Lehmann's bounds on two ¹A₁ levels of LiH₂³⁺ (isosceles triangle with apex angle 90°, R = 2.5 bohr)

Two electrons move in the continuum around fixed nuclei: H(1) and H(2) are each a distance R from Li, at an angle of 90°, where R = 2.5. In atomic units Ĥ = h₁ + h₂ + 1/r₁₂, with h = −∇²/2 − 1/r_H(1) − 3/r_Li − 1/r_H(2). Energies omit the nuclear repulsion, 2·3/2.5 + 1/3.536 ≈ 2.683. The point group is C2v, with H(1) at (0, 1.77, −1.06), Li at (0, 0, 0.71) and H(2) at (0, −1.77, −1.06). In the sector ¹A₁ (totally symmetric), the levels are E₀ ≤ E₁ ≤ …, with each multiplet counted once. Enclose the lowest few together.

Energy bounds are rounded outwards (lower ones and ρ down, upper ones up), and certified gaps are rounded up. The height above E₀ and its percentage come from the printed bounds.

The states of h below −0.59 are counted by the eigenvalues above 1 of its Birman–Schwinger kernel. Expanding that in 1950 Sturmians, with a bound on the rest, shows that eigenvalue number 30 is at most 0.984, so there are only 29: 12×a₁ + 7×b₂ + 7×b₁ + 3×a₂. Gaussian orbitals |i⟩ approximate those, and 7×a₁ + 4×b₂ + 3×b₁ + a₂ more allow for correlation. Bounds on their residuals prove h ≥ Σ eᵢ|i⟩⟨i| − 0.59(1 − P), where P projects on all 44. These are the main ones used below, with their radius about the centre of charge, their mean inverse distance from each kind of centre (which shows where they sit) and their e:

orbital | √⟨r²⟩ | ⟨1/r_H(1)⟩ | ⟨1/r_Li⟩ | e
1a₁ | 0.903 | 0.40 | 3.01 | −5.314
2a₁ | 1.73 | 0.62 | 0.68 | −2.223
3a₁ | 2.2 | 0.33 | 0.79 | −1.745
4a₁ | 2.5 | 0.58 | 0.60 | −1.405
5a₁ | 2.7 | 0.43 | 0.42 | −1.252
6a₁ | 3.3 | 0.32 | 0.40 | −1.089
7a₁ | 4.2 | 0.25 | 0.38 | −0.921

Without repulsion a configuration has its bare energy, the sum of its e. A state with an electron outside P is only known to lie above −5.314 − 0.59 = −5.904, a ceiling on every bound from these orbitals. Bazley's projection restores part of the repulsion: by Cauchy–Schwarz, 1/r₁₂ is at least the operator that is (Q r₁₂ Q)⁻¹ on a set Q of configurations and 0 elsewhere, so that replacement lowers every level.

Alone in Q, a configuration is lifted by 1/⟨r₁₂⟩, which is less than its true ⟨1/r₁₂⟩, while the others stay at their bare energies. The lowest few are:

sector | configuration | bare | ⟨r₁₂⟩ | bare + 1/⟨r₁₂⟩ | ⟨1/r₁₂⟩
¹A₁ | (1a₁)² | −5.314 − 5.314 = −10.628 | 0.7281 | −9.25 | 1.88
¹A₁ | 1a₁ 2a₁ | −5.314 − 2.223 = −7.537 | 1.980 | −7.03 | 0.673
¹A₁ | 1a₁ 3a₁ | −5.314 − 1.745 = −7.059 | 1.772 | −6.49 | 0.780
¹A₁ | 1a₁ 4a₁ | −5.314 − 1.405 = −6.719 | 2.552 | −6.33 | 0.578
¹A₁ | 1a₁ 5a₁ | −5.314 − 1.252 = −6.566 | 2.813 | −6.21 | 0.424
¹A₁ | 1a₁ 6a₁ | −5.314 − 1.089 = −6.403 | 3.182 | −6.09 | 0.391
¹A₁ | 1a₁ 7a₁ | −5.314 − 0.921 = −6.235 | 3.672 | −5.96 | 0.378

That projection supplies a ρ ≤ Eₙ. Take the lowest n Ritz functions ψ of K correlated Gaussians, with upper bounds λ and residuals r = (Ĥ − λ)ψ. If their matrix of (Ĥ − x)(Ĥ − ρ) has k negative eigenvalues, then at least k levels lie between x and ρ, so Eₙ₋ₖ > x. That is Lehmann's bound. Even with half its kinetic energy, h is certified to stay above −10.9. So with T the electrons' kinetic energy and any s > 0, Ĥ + c ≥ (T + s)/2 for c = 21.8 + s/2. Dividing the product by Ĥ + c gives a weighted bound, in which (ρ + c)μ takes the place of ‖r‖² when x is near λ, for a certified μ ≥ 2⟨r|(T + s)⁻¹|r⟩. For comparison, "one by one" estimates the gap from applying that to single functions from the top down, each taking as its ρ the better of the result for the level above and Bazley's bound on it.

¹A₁ has 19·20/2 (a₁⊗a₁) + 11·12/2 (b₂⊗b₂) + 10·11/2 (b₁⊗b₁) + 4·5/2 (a₂⊗a₂) = 321 configurations. With Q made from the lowest orbitals:

orbitals | size of Q | E₀ ≥ | E₁ ≥ | E₂ ≥
1 | 1 | −9.255 | −7.537 | −7.059
2 | 3 | −9.239 | −7.059 | −7.020
3 | 4 | −9.239 | −7.059 | −7.018
4 | 5 | −9.237 | −7.059 | −7.018
6 | 10 | −9.219 | −7.017 | −6.719
9 | 21 | −9.204 | −6.998 | −6.472
13 | 34 | −9.201 | −6.993 | −6.471
29 | 140 | −9.190 | −6.989 | −6.456
36 | 223 | −9.156 | −6.980 | −6.439
44 | 321 | −9.015 | −6.963 | −6.412

Take n = 2, ρ = −6.412, s = 5 and c = 24.3. In brackets is each Ritz value's gap to its weighted lower bound, with both rounded outwards:

K | λ₀ | λ₁ | seconds
8 | −8.841 (1.303) | −6.874 (2.596) | 0.2
16 | −8.876 (0.165) | −6.921 (0.634) | 0.5
32 | −8.884 (0.019) | −6.932 (0.161) | 1.3
64 | −8.8853 (0.0019) | −6.934 (0.016) | 3.8
128 | −8.88542 (0.00015) | −6.9346 (0.0018) | 13
256 | −8.885427 (0.000025) | −6.93470 (0.00025) | 46

At K = 256, the certified gaps compare with the estimates from the matrix's diagonal alone:

level | ‖r‖²/(ρ − λ) | unweighted gap | μ(ρ + c)/(ρ − λ) | weighted gap | one by one
E₀ | 0.407/2.473427 ≈ 0.16 | 0.17 | 3.29×10⁻⁶·17.888/2.473427 ≈ 2.4×10⁻⁵ | 0.000025 | 2.9×10⁻⁵
E₁ | 0.351/0.52270 ≈ 0.67 | 0.68 | 7.01×10⁻⁶·17.888/0.52270 ≈ 0.00024 | 0.00025 | 0.00024

level | leading configurations (uncertified) | best enclosure | height above E₀
E₀ | (1a₁)² 96% | [−8.885452, −8.885427] | —
E₁ | 1a₁ 2a₁ 90%, 1a₁ 4a₁ 7% | [−6.93495, −6.93470] | [1.950477, 1.950752] (±0.0070%)